Two equal rooms joined by three doors

The hard box 0 < x < 14, 0 < y < 7 has a thin hard wall at x = 7, open for 0 < y < 2, 3 < y < 4 and 5 < y < 6. Bound the lowest levels of the continuum −∇².

Bounds, including those on the lowest level's shift, are rounded outwards (lower ones down, upper ones up). Gaps and the shift come from the printed numbers.

Without the wall, the first levels are 5π²/196 = 0.2518 and 2π²/49 = 0.402841. With the doors shut, the first is 2π²/49 = 0.402841. At energy E, the mode sin qy with q = mπ/7 has κ = √(q² − E), and with unit value at the wall and zero at both ends, its slope drops there by D = 2κ coth 7κ.

Weinstein's method lowers the levels by relaxing ψ = 0 on the wall to the single condition ∫gψ dy = 0. Take g = 10 on (2, 2.25), 6 on (2.25, 2.75), 12 on (2.75, 3), 12 on (4, 4.25), 6 on (4.25, 4.75), 9 on (4.75, 5), 6 on (6, 6.25) and 1 on (6.25, 7), so that G = ∫g sin qy dy = [10 cos(2q) − 4 cos(9q/4) + 6 cos(11q/4) − 12 cos(3q) + 12 cos(4q) − 6 cos(17q/4) + 3 cos(19q/4) − 9 cos(5q) + 6 cos(6q) − 5 cos(25q/4) − cos(7q)]/q. At E = 0.386:

m | κ | D | G | G²/D ≤
1 | 0.429627i | −6.364 | 15.7276 | −38.86
2 | 0.6478 | 1.296 | −1.066 | 0.88
3 | 1.1945 | 2.389 | −2.254 | 2.13
4 | 1.6843 | 3.369 | −2.075 | 1.28
5 | 2.1563 | 4.313 | −5.373 | 6.70
6 | 2.620 | 5.240 | −1.704 | 0.56
7 | 3.0795 | 6.159 | 10.514 | 17.95
8 | 3.536 | 7.072 | −0.294 | 0.02
9 | 3.991 | 7.982 | −4.488 | 2.53
10 | 4.445 | 8.890 | 0.539 | 0.04

The later terms add at most 6.63, for a total of at most −0.14. A negative total means that the constraint removes the one level below E, so λ₁ ≥ 0.386. From above, let ψ solve −∇²ψ = Eψ in each room. Across the doors it is piecewise linear, with 0 at the ends and 4 at 1, 5 at 1.5, 6 at 3.5 and 4 at 5.5. Its transform is F = [2 sin(q) + 12 sin(3q/2) − 10 sin(2q) − 12 sin(3q) + 24 sin(7q/2) − 12 sin(4q) − 8 sin(5q) + 16 sin(11q/2) − 8 sin(6q)]/q². At E = 0.392:

m | κ | D | F | F²D ≤
1 | 0.43655i | −10.16 | 6.867 | −479.1
2 | 0.6432 | 1.287 | 2.444 | 7.7
3 | 1.192 | 2.384 | 3.493 | 29.1
4 | 1.6825 | 3.365 | 2.756 | 25.6
5 | 2.155 | 4.310 | 4.014 | 69.5
6 | 2.619 | 5.238 | 1.245 | 8.2
7 | 3.0786 | 6.157 | −5.269 | 171.0
8 | 3.5354 | 7.071 | −0.215 | 0.4
9 | 3.9904 | 7.981 | 0.939 | 7.1
10 | 4.444 | 8.888 | −0.613 | 3.4

The later terms add at most 130.2, for a total of at most −26.9. This has the sign of ∫|∇ψ|² − Eψ², so λ₁ ≤ 0.392. With several functions of each kind the sums become matrices, whose negative eigenvalues count the levels. The first row below starts afresh, with a constant g on each piece of wall and a single hat function in each door, and later rows subdivide these, most finely near the wall's tips. Levels that the first row already fixes to within 0.05% are left out.

functions g, ψ | λ₁ | λ₃ | λ₄ | λ₁'s gap/shift | time
3, 3 | 0.3842 to 0.3925 | 0.928 to 0.962 | 0.975 to 0.992 | 55% | 0.2 s
11, 9 | 0.3861 to 0.3894 | 0.935 to 0.948 | 0.9832 to 0.9879 | 22% | 0.1 s
22, 20 | 0.38719 to 0.38801 | 0.9391 to 0.9422 | 0.9847 to 0.9860 | 5.4% | 0.2 s
49, 47 | 0.387550 to 0.387615 | 0.9404 to 0.9407 | 0.9853 to 0.9855 | 0.43% | 0.7 s

The shift of λ₁ from the shut room is 0.01522 to 0.01530, and the table divides by the first. This shift is also the splitting from the lowest odd state, since that ignores the doors.